Gap of a frustration-free condensate with 4 modes

N bosons with annihilators a, b, c, d have the Hamiltonian H/N, where H = B₁†B₁ + B₂†B₂ + B₃†B₃ + B₄†B₄ + B₅†B₅ + B₆†B₆ and
B₁ = a² − ad
B₂ = a² − b²
B₃ = ab − b²
B₄ = ad − b²
B₅ = ad − d²
B₆ = 4b² − c²
Bound the least nonzero level Δ as N → ∞.

All bounds are rounded outwards (lower ones down, upper ones up). The percentage width comes from the printed bounds.

H is a sum of positive terms hᵢⱼ, one for each pair of particles. On monomials in the creation operators it acts by differentiation, and is an integer matrix. Two particles: H = [[4,0,−1,−2,0,0], [0,1,0,−2,0,0], [−2,0,3,−2,0,−2], [−2,−1,−1,38,−8,0], [0,0,0,−8,2,0], [0,0,−1,0,0,2]] on a²,ab,ad,b²,c²,d²; and H = 0 on any other pair. So a pair term has norm at most 39.9.

Upper bounds. A condensate φ on which every B vanishes has zero energy. Move one boson to an eigenvector of the weighted sum of ∇B∇Bᵀ/|φ|². That state is an eigenstate of H/N up to an error of order 1/√N, so each nonzero eigenvalue x is at least Δ. For example, by amplitudes a:b:c:d,
1:1:2:1 has [[8,−7,0,−1], [−7,73,−32,−2], [0,−32,16,0], [−1,−2,0,3]]/7, x(49x³ − 700x² + 1093x − 368) = 0, so Δ ≤ 0.4783.

Lower bounds. H² sums products of pair terms that coincide (≥ 0), share one particle (T) or are disjoint (R ≥ 0). If T + tR ≥ κH for n particles and some fixed t, averaging over the n-subsets of N particles gives T + tR(n − 3)/(N − 3) ≥ κH(N − 2)/(n − 2). For large N the left side is at most H², so Δ ≥ κ/(n − 2). For n = 3, κ is the least generalized eigenvalue away from the zero mode. On the classes of connected states on which H acts:
the 13 states connected to a³: κ = −5.184
a²c,abc,acd,b²c,c³,cd²: H = [[4,0,−1,−2,0,0], [0,1,0,−2,0,0], [−2,0,3,−2,0,−2], [−2,−1,−1,38,−24,0], [0,0,0,−8,6,0], [0,0,−1,0,0,2]], T = [[0,0,0,0,0,0], [0,0,0,0,0,0], [0,0,0,0,0,0], [0,0,0,128,−96,0], [0,0,0,−32,24,0], [0,0,0,0,0,0]], κ⁴(κ − 4) = 0, κ = 0
That proves nothing.

Lower bounds on Δ as n grows. Knabe's version uses only the n-particle gap ε and the pair term's norm, and the other columns are κ/(n − 2):
n | largest matrix | gap ε of H ≥ | Knabe (ε − 39.9)/(n − 2) | t = 0 | t = 1 | t = 100 | seconds
3 | 13 | 0.2131 | none | fails (≈ −5.2) | fails (≈ −5.2) | fails (≈ −5.2) | 0.02
4 | 22 | 0.26 | none | fails (≈ −2.6) | fails (≈ −1.9) | fails (≈ −1.6) | 0.03
5 | 34 | 0.7325 | none | fails (≈ −1.2) | fails (≈ −0.84) | 0.123 | 0.04
7 | 70 | 2.041 | none | fails (≈ −0.46) | fails (≈ −0.066) | 0.4705 | 0.06
10 | 161 | 3.698 | none | fails (≈ −0.15) | 0.248 | 0.4750 | 0.2
15 | 444 | 6.161 | none | 0.0569 | 0.354 | 0.4765 | 2

So 0.4765 ≤ Δ ≤ 0.4783, a width of 0.38% of the upper bound. A worst state (uncertified) at n = 15, t = 100 has mean composition 13:14:54:19%, against 14.3:14.3:57.1:14.3% for the best condensate above.